Bosons with density-assisted hopping on the honeycomb lattice at filling 1/2

Each site of the infinite honeycomb lattice holds any number of bosons, n = b†b. A site has 3 neighbours.
H = −Σ_⟨ij⟩ K_ij + Σ u_i, with K_ij = b_i†b_j + (1/3)b_i†(n_i + n_j)b_j + h.c. and u = 5n(n − 1).
Bound e, the lowest energy per site at mean density ⟨n⟩ = 1/2.

Bounds and percentage ranges are rounded outwards (lower ends down, upper ends up). Gaps and other percentages come from the printed numbers.

Anderson's bound writes H as a sum of overlapping cluster Hamiltonians h, each at least its lowest level. A chemical potential handles the density: replacing u by v = u + 1.5n shifts e by 0.75. Each h conserves N = Σ n, so small N can be diagonalized (levels at or near the minimum are rounded down, to certified floors). For the tail of large N, h is bounded by a sum of one-site floors, since K_ij ≤ κ_i + κ_j with κ = (2/3)n + (2/3)n².
A bond has h = −K₁₂ + (1/3)(v₁ + v₂). On |1, 1⟩, |2, 0⟩ (symmetrized) it is [1, −8/3; −8/3, 13/3]. For N = 0…3 the lowest levels are 0, −0.5001, −0.478, 0.726. For whole n the floor is n² − (11/6)n ≥ 2n − 11/3 on each end, so h ≥ 2N − 22/3, which is at least 0.6666 from N = 4 on. So e ≥ −0.75 + 3/2 × (−0.5001) ≥ −1.501.

For the star of bonds around a site, let h be 0.53u + 1.05n at the centre, plus the mean of 0.47u + 1.07n − 1.5K over its 3 neighbours. For N = 0…6 the lowest levels are 0, −0.229, −0.2867, −0.164, 0.209, 0.99, 2.091. For whole n the floor is 1.65n² − 2.6n ≥ 0.6n − 1.55 on the centre and 0.45n² − 0.76n ≥ 0.6n − 0.92 on each of 3 tips, so h ≥ 0.6N − 4.31, which is at least −0.11 from N = 7 on. The stars add up to H with u replaced by u + 2.12n, so e ≥ −1.06 − 0.2867 ≥ −1.347.

Trial states bound e from above. The best Gutzwiller product of one-site states that was found has probabilities P(0), P(1), … ≈ 0.536, 0.429, 0.034, 0.001, <0.001, … with |⟨b⟩| = 0.66. From its unrounded amplitudes, on-site energy 0.374 and hopping −1.565 give e ≤ −1.191. Products of clusters of 2 sites, holding 1/3 of the bonds, give −1.201. Those of 4 sites, holding 1/2 of the bonds, give −1.207.

In the table, a cluster's bonds first have equal weights within a class, each with its share of its ends. Then each u, n and bond gets its own weight. The chemical potential is optimized for every entry. Sectors up to the listed N are certified one by one, on symmetric states, which hold the lowest level by Perron–Frobenius. A double star is a bond and every bond that touches it. Gaps from the reweighted bounds to −1.207 are relative to T = 1.55, the size of the hopping energy in the cluster product.
clusters | sites | N ≤ | states in the largest sector | e ≥ (equal) | e ≥ (reweighted) | gap | seconds
bonds | 2 | 24 | 13 | −1.501 | −1.501 | 19% | 0.1
stars | 4 | 8 | 41 | −1.348 | −1.347 | 9.0% | 0.09
double stars | 6 | 12 | 1058 | −1.310 | −1.303 | 6.2% | 0.6
hexagons | 6 | 12 | 561 | −1.314 | −1.314 | 6.9% | 0.2

Once averaged over the lattice's symmetries, a state has the same ⟨n⟩, ⟨u⟩ and ⟨K⟩ throughout each class, and reweighting exploits that. The optimum of the equally weighted double stars has these uncertified averages:
part | averages | its best share of the class's u or K
α: 2 sites of degree 3 | ⟨n⟩ = 0.50, ⟨u⟩ = 0.250 | 0.70
β: 4 sites of degree 1 | ⟨n⟩ = 0.50, ⟨u⟩ = 0.215 | 0.30
1 bond α–α | ⟨K⟩ = 0.99 | 0.36
4 bonds α–β | ⟨K⟩ = 1.04 | 0.64
After reweighting, ⟨u⟩ = 0.247 on sites and ⟨K⟩ = 1.03 on bonds. Leaving the weights of n, of u or of the bonds unoptimized gives −1.304, −1.307 or −1.309. With all weights free, also making equivalent sites agree on every P(n) up to n = 4 adds nothing visible. At the reweighted optimum (−1.303) the 6-site cluster has N = 3, and P(n) ≈ 0.525, 0.451, 0.024, <0.001, … on a site of degree 3, against 0.533, 0.434, 0.032, 0.001, <0.001, … in the cluster product. Thus −1.303 ≤ e ≤ −1.207, and the Gutzwiller bound is too high by 1.0% to 7.3% of T.

With the hopping scaled by s, using reweighted double stars:
s | e ≥ | Gutzwiller e ≤ | its largest |⟨b⟩|
1/4 | −0.264 | −0.214 | 0.55
1/2 | −0.577 | −0.487 | 0.60
3/4 | −0.927 | −0.817 | 0.64
5/4 | −1.699 | −1.596 | 0.68
As e is concave in s, the true hopping energy at s = 1 is at least (−1.699 + 1.207)/0.25 = −1.968 and at most (−1.207 + 0.577)/0.5 = −1.26.